Entropy of the three-species Widom–Rowlinson gas on the square lattice

The infinite square lattice has a site at each integer (x,y). Bonds join sites that differ by (1,0) or (0,1). Each site is empty (0, with n = 0) or holds a particle a, b or c (n = 1). cᵢⱼ is 1 for two particles of different species and otherwise 0. The Boltzmann weight has a factor (1 − cᵢⱼ) for each bond. Z sums these weights on a box of N sites with free boundaries. Bound p = lim (ln Z)/N, the entropy per site.

Bounds are rounded outwards (lower ones down, upper ones up). Gaps and percentages come from the printed numbers.

Give the states 0, a, b, c independent probabilities (1/2, 0, 1/2, 0) on every site, which breaks no exclusion. No state has an entropy above p, so p ≥ 0.6931.

Order the sites by y, then x, and write the weight as a product of one factor W per site, which depends on that site and on a few earlier ones, its shield. Summing over the last site turns its W into a number R(shield), and so on backwards, so each site multiplies Z by between min R and max R. Moving a positive factor from some sites in one W to their translates in another leaves p unchanged, and can make R more even. Site 0 is the origin, and its shield is the first k of 1, 2, … = (−1,0), (0,−1), (1,−1), (2,−1), (3,−1), (−2,0), (4,−1), (−3,0), (5,−1). Shield states are listed up to permuting the species. States that break an exclusion within the shield cannot occur, and are left out.

With nothing moved, only the sites that interact with site 0 matter.
W = (1 − c₀₁)(1 − c₀₂), so R(00) = 4, R(0a) = R(a0) = R(aa) = 2, R(ab) = 1.
Hence 1 ≤ e^p ≤ 4, and 0.000 ≤ p ≤ 1.387.

At k = 2, move factors from 1 to 0 and 2 to 0.
W = (1 − c₀₁)(1 − c₀₂) · (2/3)^(2n₀ − n₁ − n₂), so R(00) = 1 + 3×4/9 = 7/3, R(0a) = R(a0) = 3/2 + 2/3 = 13/6, R(aa) = 9/4 + 1 = 13/4, R(ab) = 9/4.
Hence 13/6 ≤ e^p ≤ 13/4, and 0.773 ≤ p ≤ 1.179.

At k = 3, move factors from 1 to 0; 2 to 0; 1,2 to 0,3 and 2,3 to 1,0.
With the exclusion already obeyed on 2–3, W = (1 − c₀₁)(1 − c₀₂) · (11/17)^(n₀ − n₁) · (7/11)^(n₀ − n₂) · (10/7)^(n₀n₃ − n₁n₂) · (11/10)^(n₀n₁ − n₂n₃) · (9/13)^(c₀₃ − c₁₂), so R(000) = 38/17, R(00a) = 531/221, R(0a0) = 11/7 + 11/17 = 264/119, R(0aa) = 270/119, R(a00) = 247/110, R(a0a) = R(aaa) = 17/11 + 1 = 28/11, R(a0b) = 320/143, R(aa0) = 247/100, R(ab0) = 221/90, R(abb) = 221/99.
Hence 264/119 ≤ e^p ≤ 28/11, and 0.796 ≤ p ≤ 0.935.

Next, arbitrary moved factors are optimized for each side separately, the lower one by a local search. The upper bound is then the Markov entropy decomposition, which replaces the entropy per site by that of a site given its shield. Gaps are relative to Δ ≈ 0.840, the midpoint of the best bounds.
k | shield states | p ≥ | p ≤ | gap/Δ | time
2 | 5 | 0.792 | 1.006 | 25% | 0.2 s
3 | 11 | 0.803 | 0.859 | 6.7% | 0.2 s
4 | 27 | 0.833 | 0.854 | 2.5% | 0.2 s
5 | 67 | 0.833 | 0.853 | 2.4% | 0.2 s
6 | 159 | 0.8368 | 0.8428 | 0.71% | 0.4 s
7 | 411 | 0.8373 | 0.8423 | 0.60% | 0.8 s
8 | 1,099 | 0.8392 | 0.8410 | 0.21% | 4 s
9 | 2,907 | 0.8392 | 0.8408 | 0.19% | 3 s

Adding (1,−1) at k = 3 divides the gap by 3.8, while adding (3,−1) at k = 5 removes 4.8% of it. The Bethe approximation, 0.8291, lies 1.2% of Δ below the best lower bound. At k = 7, the upper bound is 1.387 with nothing moved, 1.0051 with one-site factors, 0.8494 with pairs, 0.8425 with triples and 0.8423 with four-site factors, as with all factors.

The local distribution that attains the k = 9 upper bound has, uncertified, ⟨nᵢ⟩ = 0.406, against 0.500 in the product state. With an added weight w^(nᵢ) for each site, w = 10/11 gives p ≤ 0.8027 and w = 11/10 gives p ≤ 0.8801. As p is convex in ln w, with slope ⟨nᵢ⟩, chords to p ≥ 0.8392 prove 0.382 ≤ ⟨nᵢ⟩ ≤ 0.430, averaged over sites.